A sum of squares for a p-wave superconductor on the complete bipartite graph of 2 + 3 sites

The c are fermion operators, and n = c†c. The number of particles is free. Enclose the lowest eigenvalue E₀ of
  (a) H = n₁ + n₂ + 2n₃ + 2n₄ + 2n₅ + (c₃c₁ + c₄c₁ + c₅c₁ + c₃c₂ + c₄c₂ + c₅c₂ − 3c†₁c₃ − 3c†₁c₄ − 3c†₁c₅ − c†₂c₃ − c†₂c₄ − c†₂c₅ + h.c.)
  (b) H = n₁ + n₂ + (2c₃c₁ + 2c₄c₁ + 2c₅c₁ + 2c₃c₂ + 2c₄c₂ + 2c₅c₂ − c†₁c₃ − c†₁c₄ − c†₁c₅ − c†₂c₃ − c†₂c₄ − c†₂c₅ + h.c.)

Bounds are rounded outwards (lower ones down, upper ones up). Unless stated otherwise, percentages come from the rounded numbers as printed.

(a) The aim is to write the energy as a constant plus squares A†A, whose means cannot be negative. H is unchanged by complex conjugation and the site permutations (3 4 5) and (3 4). Average the ground state over the group that these generate, and write ≃ between operators that then have equal means. Then H ≃ n₁ + n₂ + 6n₃ + 6c₃c₁ + 6c₃c₂ − 18c†₁c₃ − 6c†₂c₃. Take
  A₁ = 4c₁ + 5c₂ − 12c₃ + 11c†₁ + 4c†₂ + 7c†₃ + 7c†₄ + 7c†₅
    A₁†A₁ = 284 − 105n₁ + 9n₂ + 95n₃ − 49n₄ − 49n₅ − (39c₂c₁ − 160c₃c₁ − 28c₄c₁ − 28c₅c₁ − 83c₃c₂ − 35c₄c₂ − 35c₅c₂ + 84c₄c₃ + 84c₅c₃ + 24c†₁c₂ + 125c†₁c₃ + 77c†₁c₄ + 77c†₁c₅ + 88c†₂c₃ + 28c†₂c₄ + 28c†₂c₅ + 49c†₃c₄ + 49c†₃c₅ + 49c†₄c₅ + h.c.) ≃ 284 − 105n₁ + 9n₂ − 3n₃ − 78c₂c₁ + 432c₃c₁ + 306c₃c₂ − 48c†₁c₂ − 558c†₁c₃ − 288c†₂c₃ − 294c†₃c₄
  A₂ = 5c₁ + c₂ − 3c₄ − 7c₅ + c†₂
    A₂†A₂ = 1 + 25n₁ + 9n₄ + 49n₅ + (5c₂c₁ + 3c₄c₂ + 7c₅c₂ + 5c†₁c₂ − 15c†₁c₄ − 35c†₁c₅ − 3c†₂c₄ − 7c†₂c₅ + 21c†₄c₅ + h.c.) ≃ 1 + 25n₁ + 58n₃ + 10c₂c₁ + 20c₃c₂ + 10c†₁c₂ − 100c†₁c₃ − 20c†₂c₃ + 42c†₃c₄
  A₃ = 2c₁ − 5c₂ + c†₁
    A₃†A₃ = 1 + 3n₁ + 25n₂ + (5c₂c₁ − 10c†₁c₂ + h.c.) ≃ 1 + 3n₁ + 25n₂ + 10c₂c₁ − 20c†₁c₂
Let W = A₁†A₁ + 7A₂†A₂ + A₃†A₃, and compare it with the energy term by term:
operator | coefficient in W | in 72H
c†₁c₃ | −558 + 7·(−100) = −1258 | −1296
c†₂c₃ | −288 + 7·(−20) = −428 | −432
c₃c₁ | 432 | 432
c₃c₂ | 306 + 7·20 = 446 | 432
n₁ | −105 + 7·25 + 3 = 73 | 72
n₂ | 9 + 25 = 34 | 72
n₃ | −3 + 7·58 = 403 | 432
c†₁c₂ | −48 + 7·10 − 20 = 2 | 0
c₂c₁ | −78 + 7·10 + 10 = 2 | 0
c†₃c₄ | −294 + 7·42 = 0 | 0
1 | 284 + 7 + 1 = 292 | 0
So 72H ≃ W − 292 − n₁ + 38n₂ + 29n₃ − 2c₂c₁ − 14c₃c₂ − 2c†₁c₂ − 38c†₁c₃ − 4c†₂c₃. As ⟨W⟩ ≥ 0 and products of n's have means in [0, 1] and the other terms in [−½, ½], E₀ ≥ (−292 − 1 − 1 − 7 − 1 − 19 − 2)/72 = −323/72 ≥ −4.4862.

For an upper bound, take the state (unnormalized; a ket lists its sites' occupations, and its own creation operators stand in the order of those sites):
  7|10000⟩ + 2|01000⟩ + 4|00100⟩ + 4|00010⟩ + 4|00001⟩ − |11100⟩ − |11010⟩ − |11001⟩ on sites 1, 2, 3, 4 and 5, with ⟨c†₁c₃⟩ = ⟨c†₁c₄⟩ = ⟨c†₁c₅⟩ = 7/26, ⟨c†₂c₃⟩ = ⟨c†₂c₄⟩ = ⟨c†₂c₅⟩ = 1/13, ⟨c₃c₁⟩ = ⟨c₄c₁⟩ = ⟨c₅c₁⟩ = 1/52, ⟨c₃c₂⟩ = ⟨c₄c₂⟩ = ⟨c₅c₂⟩ = −7/104, ⟨n₁⟩ = 1/2, ⟨n₂⟩ = 7/104, ⟨n₃⟩ = ⟨n₄⟩ = ⟨n₅⟩ = 17/104
This gives −18·(7/26) − 6·(1/13) = −69/13 from the hopping, 6·(1/52) + 6·(−7/104) = −15/52 from the pairing and 1/2 + 7/104 + 6·(17/104) = 161/104 from the site terms. So ⟨H⟩ = −421/104 ≤ −4.0480.

Hence −4.4862 ≤ E₀ ≤ −4.0480, a gap of 7.8% of the energy that the trial state gains by hopping and pairing (5.596). Numerically (uncertified) E₀ ≈ −4.0922, so the lower bound has 90% of the slack. Of the unrounded lower bound's slack in the ground state, in shares rounded to add up, the squares in turn hold 5%, 1%, 1%, and the leftover terms 93%.

(b) H is unchanged by complex conjugation and the site permutations (3 4 5), (1 2) and (3 4). Average the ground state over the group that these generate, and write ≃ between operators that then have equal means. Then H ≃ 2n₁ + 24c₃c₁ − 12c†₁c₃. Take
  A₁ = 2c₁ + 3c₂ + 2c†₃ + 2c†₄ + 2c†₅
    A₁†A₁ = 12 + 4n₁ + 9n₂ − 4n₃ − 4n₄ − 4n₅ + (4c₃c₁ + 4c₄c₁ + 4c₅c₁ + 6c₃c₂ + 6c₄c₂ + 6c₅c₂ + 6c†₁c₂ − 4c†₃c₄ − 4c†₃c₅ − 4c†₄c₅ + h.c.) ≃ 12 + 13n₁ − 12n₃ + 60c₃c₁ + 12c†₁c₂ − 24c†₃c₄
  A₂ = 5c₁ − 4c₃ − 4c₄ − 4c₅ + 4c†₁ + 4c†₂ + 2c†₃ + 2c†₄ + 2c†₅
    A₂†A₂ = 44 + 9n₁ − 16n₂ + 12n₃ + 12n₄ + 12n₅ + (20c₂c₁ + 26c₃c₁ + 26c₄c₁ + 26c₅c₁ + 16c₃c₂ + 16c₄c₂ + 16c₅c₂ − 16c†₁c₂ − 28c†₁c₃ − 28c†₁c₄ − 28c†₁c₅ − 8c†₂c₃ − 8c†₂c₄ − 8c†₂c₅ + 12c†₃c₄ + 12c†₃c₅ + 12c†₄c₅ + h.c.) ≃ 44 − 7n₁ + 36n₃ + 252c₃c₁ − 32c†₁c₂ − 216c†₁c₃ + 72c†₃c₄
Let W = 3A₁†A₁ + A₂†A₂:
operator | in W | in 18H
c†₁c₃ | −216 | −216
c₃c₁ | 3·60 + 252 = 432 | 432
n₁ | 3·13 − 7 = 32 | 36
c†₁c₂ | 3·12 − 32 = 4 | 0
n₃ | 3·(−12) + 36 = 0 | 0
c†₃c₄ | 3·(−24) + 72 = 0 | 0
1 | 3·12 + 44 = 80 | 0
So 18H ≃ W − 80 + 4n₁ − 4c†₁c₂. Thus E₀ ≥ (−80 − 2)/18 = −41/9 ≥ −4.5556.

For an upper bound, take the state:
  5|00000⟩ − 2|10100⟩ − 2|10010⟩ − 2|10001⟩ − 2|01100⟩ − 2|01010⟩ − 2|01001⟩ on sites 1, 2, 3, 4 and 5, with ⟨c†₁c₃⟩ = ⟨c†₁c₄⟩ = ⟨c†₁c₅⟩ = ⟨c†₂c₃⟩ = ⟨c†₂c₄⟩ = ⟨c†₂c₅⟩ = 0, ⟨c₃c₁⟩ = ⟨c₄c₁⟩ = ⟨c₅c₁⟩ = ⟨c₃c₂⟩ = ⟨c₄c₂⟩ = ⟨c₅c₂⟩ = −10/49, ⟨n₁⟩ = ⟨n₂⟩ = 12/49
This gives 0 from the hopping, 24·(−10/49) = −240/49 from the pairing and 2·(12/49) = 24/49 from the site terms. So ⟨H⟩ = −216/49 ≤ −4.4081.

Hence −4.5556 ≤ E₀ ≤ −4.4081, a gap of 3.0% of the energy that the trial state gains by hopping and pairing (4.898). Numerically E₀ ≈ −4.4244, so the lower bound has 89% of the slack. The squares hold 5%, 10%, and the leftover terms 85%.